Quantum Max Cut on a triangular bipyramid

On 5 qubits, hᵢⱼ = (1 − SWAPᵢⱼ)/2 projects on a singlet. Bound the top eigenvalue λ of Σ hᵢⱼ over the 9 edges 1–2, 1–3, 1–4, 1–5, 2–3, 2–4, 2–5, 3–4, 3–5.

Bounds are rounded outwards (lower ones down, upper ones up). Percentages come from the printed bounds, and the share of λ that the matching achieves is rounded down.

Any state's score bounds λ from below. A maximum cut, {1,4,5} | {2,3}, misses 1–4, 1–5, 2–3, and scores 6/2 as a product state. Singlets on the matching 1–5, 2–4 leave 1/4 on the other edges, and score 2 + 7/4 = 3.75.

From above, a star of d edges has Σh ≤ (d+1)/2, so the positive parts of 2⟨h⟩ − 1 form a fractional matching. Its dual, yᵢ + yⱼ ≥ 1 with y = 1/2 on every vertex, gives λ ≤ (9 + 2.5)/2 = 5.75.

Squares of Hermitian operators are nonnegative, and expand by h² = h and {hᵢⱼ, hᵢₖ} = (hᵢⱼ + hᵢₖ − hⱼₖ)/2. Images are under the 12 symmetries generated by (2 3), (4 5) and (1 2).
  (7 − 4(h₁₂ + h₁₃ + h₁₄ + h₁₅))² = 49 − 16(h₁₂ + h₁₃ + h₁₄ + h₁₅) − 8(h₂₃ + h₂₄ + h₂₅ + h₃₄ + h₃₅ + h₄₅), weight 1, 3 images
  (7 − 4(h₁₄ + h₂₄ + h₃₄))² = 49 − 24(h₁₄ + h₂₄ + h₃₄) − 8(h₁₂ + h₁₃ + h₂₃), weight 1, 2 images
The weighted sum is ≥ 0, with constant 3×49 + 2×49 = 245. Dropping non-edges, each coefficient of −h should reach 56:
  1–2, 1–3, 2–3: 2×16 + 3×8 = 56
  1–4, 1–5, 2–4, 2–5, 3–4, 3–5: 16 + 2×8 + 24 = 56
So λ ≤ 245/56 = 4.375.

Diagonalization certifies 3.99999 ≤ λ ≤ 4.00001. Measured from the lower end, the stars are 44% off and these squares 9.4%. At level k of a hierarchy, a semidefinite program finds the best sum of squares of degree-k polynomials in Paulis or swaps:
  Pauli level 1 (3 moments): λ ≤ 4.8751, 22% off
  swap level 1 (6 moments): λ ≤ 4.1966, 4.9% off
  Pauli level 2 (6 moments): λ ≤ 4.1884, 4.7% off
  swap level 2 (6 moments): λ ≤ 4.00001, <0.001% off

Uncertified ⟨h⟩ at swap level 1 (in brackets, one of several top eigenstates, symmetrized), for one edge of each symmetry class: 0.36 (0.50) on 1–2, 0.52 (0.42) on 1–4. The relaxation puts 4.197 on the 10 pairs within {1…5}, where a total spin ≥ 1/2 allows (5 − 1)(5 + 3)/8 = 4. That constraint alone gives 4.00001, closing over 99% of the gap.

Total spin 5/2 scores 0. For each lower total spin S, the top eigenvalue, and its bound from swap level 1 with ⟨hS²⟩ = S(S+1)⟨h⟩ imposed:
  S = 3/2, irrep [4,1], dimension 5 − 1 = 4: 2.5; bound 2.501
  S = 1/2, irrep [3,2], dimension 10 − 5 = 5: 4; bound 4.001
Only S = 1/2 has a bound reaching λ.

By the printed squares alone, the matching achieves 3.75/4.375 ≥ 85.7% of λ.